An angle-dependent inverse-square term in two dimensions

(a) In polar coordinates in two dimensions, let K = −∇² − 1/r + V(θ)/r² with V = (1/20) cos θ (ħ²/2m = 1). Decide whether K is bounded below among states odd in θ, and if so enclose its lowest energy E₀ there.
(b) As in (a), with V = (1/2) cos θ.
(c) As in (a), with V = 2 cos θ.

Bounds are rounded outwards (lower ones down, upper ones up). Gaps and percentages come from the rounded numbers as printed.

(a) Let Λ be the lowest level among states odd in θ of the angular operator H = −d²/dθ² + V. The radial problem has Λ/r², so by Hardy's inequality K is bounded below in this sector if Λ > 0, and not if Λ < 0. Writing ψ = f(θ) sin θ turns H into −Δ + V on f, where Δf = f″ + 2f′ cot θ, with weight sin²θ, and V gains the constant 1. With c = cos θ ∈ [−1, 1] and the constant 1 included, V = c/20 + 1.

For real W(θ), integrating ‖f′ + Wf‖² by parts gives H = A†A + U, with A = d/dθ + W and U = V + div W − W², where div W = W′ + 2W cot θ. As A†A ≥ 0, Λ ≥ inf U, and a number lies under U if the difference can be written with no negative term. With W = a sin θ, U = a²c² + (3a + 1/20)c + 1 − a², and inf U is largest near a = −0.0167. For W = −(1/60) sin θ,
  div W = −c/20 and W² = 1/3600 − c²/3600
  U = c²/3600 + 3599/3600
  U − 1999/2000 = c²/3600 + 1/4500 ≥ 0
so Λ ≥ 1999/2000 = 0.9995.

Take f = 1 − c/30, so that f′ = (1/30) sin θ. Averaging over the normalized measure, ⟨cⁿ⁺²⟩/⟨cⁿ⟩ = (n + 1)/(n + 4) and odd moments vanish, so ⟨c²⟩ = 1/4. Then
  norm = ⟨c²/900 − c/15 + 1⟩ = 1/3600 + 1 = 3601/3600
  kinetic = ⟨−c²/900 + 1/900⟩ = −1/3600 + 1/900 = 1/1200
  potential = ⟨c³/18000 − c²/450 − c/60 + 1⟩ = −1/1800 + 1 = 1799/1800
and Λ ≤ (1/1200 + 1799/1800)/(3601/3600) = 1.

So K is bounded below in this sector. Its Friedrichs extension has E₀ = −1/(1 + 2√Λ)², which increases with Λ: E₀ ≥ −1/(1 + 2√(1999/2000))² > −0.111149 and E₀ ≤ −1/(1 + 2√1)² = −1/9 < −0.111111.

So −0.111149 ≤ E₀ ≤ −0.111111, a gap of 0.034% of the binding energy. Numerically (uncertified) E₀ ≈ −0.1111265. On the same scale the lower bound misses it by 0.020%, and the upper by 0.014%.

(b) With c = cos θ ∈ [−1, 1] and the constant 1 included, V = c/2 + 1.

With W = a sin θ, U = a²c² + (3a + 1/2)c + 1 − a², and inf U is largest near a = −0.165. For W = −(1/6) sin θ,
  div W = −c/2 and W² = 1/36 − c²/36
  U = c²/36 + 35/36
  U − 35/36 = c²/36 ≥ 0
so Λ ≥ 35/36 > 0.972222.

Take f = 1 − c/6, so that f′ = (1/6) sin θ. Averaging over the normalized measure, ⟨cⁿ⁺²⟩/⟨cⁿ⟩ = (n + 1)/(n + 4) and odd moments vanish, so ⟨c²⟩ = 1/4. Then
  norm = ⟨c²/36 − c/3 + 1⟩ = 1/144 + 1 = 145/144
  kinetic = ⟨−c²/36 + 1/36⟩ = −1/144 + 1/36 = 1/48
  potential = ⟨c³/72 − 5c²/36 + c/6 + 1⟩ = −5/144 + 1 = 139/144
and Λ ≤ (1/48 + 139/144)/(145/144) = 142/145 < 0.979311.

So K is bounded below in this sector. Its Friedrichs extension has E₀ = −1/(1 + 2√Λ)², which increases with Λ: E₀ ≥ −1/(1 + 2√(35/36))² = −1/(1 + √35/3)² > −0.113213 and E₀ ≤ −1/(1 + 2√(142/145))² < −0.112667.

So −0.113213 ≤ E₀ ≤ −0.112667, a gap of 0.48% of the binding energy. Numerically (uncertified) E₀ ≈ −0.1126720. On the same scale the lower bound misses it by 0.48%, and the upper by 0.0044%.

(c) With c = cos θ ∈ [−1, 1] and the constant 1 included, V = 2c + 1.

With W = (bc + a) sin θ, U = b²c⁴ + 2abc³ + (a² − b² + 4b)c² + (−2ab + 3a + 2)c − a² − b + 1, and inf U is largest near a = −0.632 and b = −0.0738. For W = (−11c/150 − 19/30) sin θ,
  div W = −22c²/75 − 19c/10 + 11/150 and W² = −121c⁴/22500 − 209c³/2250 − 742c²/1875 + 209c/2250 + 361/900
  U = 121c⁴/22500 + 209c³/2250 + 64c²/625 + 8c/1125 + 121/180
  U − 67/100 = (32/5625)(c + 5/8)² + c²(c + 1)(121c/22500 + 1969/22500) + 23c²/2500 ≥ 0
so Λ ≥ 67/100 = 0.67.

Take f = 1 − 2c/3 + c²/6, so that f′ = (2/3 − c/3) sin θ. Averaging over the normalized measure, ⟨cⁿ⁺²⟩/⟨cⁿ⟩ = (n + 1)/(n + 4) and odd moments vanish, so ⟨c²⟩ = 1/4 and ⟨c⁴⟩ = 1/8. Then
  norm = ⟨c⁴/36 − 2c³/9 + 7c²/9 − 4c/3 + 1⟩ = 1/288 + 7/36 + 1 = 115/96
  kinetic = ⟨−c⁴/9 + 4c³/9 − c²/3 − 4c/9 + 4/9⟩ = −1/72 − 1/12 + 4/9 = 25/72
  potential = ⟨c⁵/18 − 5c⁴/12 + 4c³/3 − 17c²/9 + 2c/3 + 1⟩ = −5/96 − 17/36 + 1 = 137/288
and Λ ≤ (25/72 + 137/288)/(115/96) = 79/115 < 0.68696.

So K is bounded below in this sector. Its Friedrichs extension has E₀ = −1/(1 + 2√Λ)², which increases with Λ: E₀ ≥ −1/(1 + 2√(67/100))² = −1/(1 + √67/5)² > −0.14380 and E₀ ≤ −1/(1 + 2√(79/115))² < −0.14158.

So −0.14380 ≤ E₀ ≤ −0.14158, a gap of 1.6% of the binding energy. Numerically (uncertified) E₀ ≈ −0.141610. On the same scale the lower bound misses it by 1.5%, and the upper by 0.021%.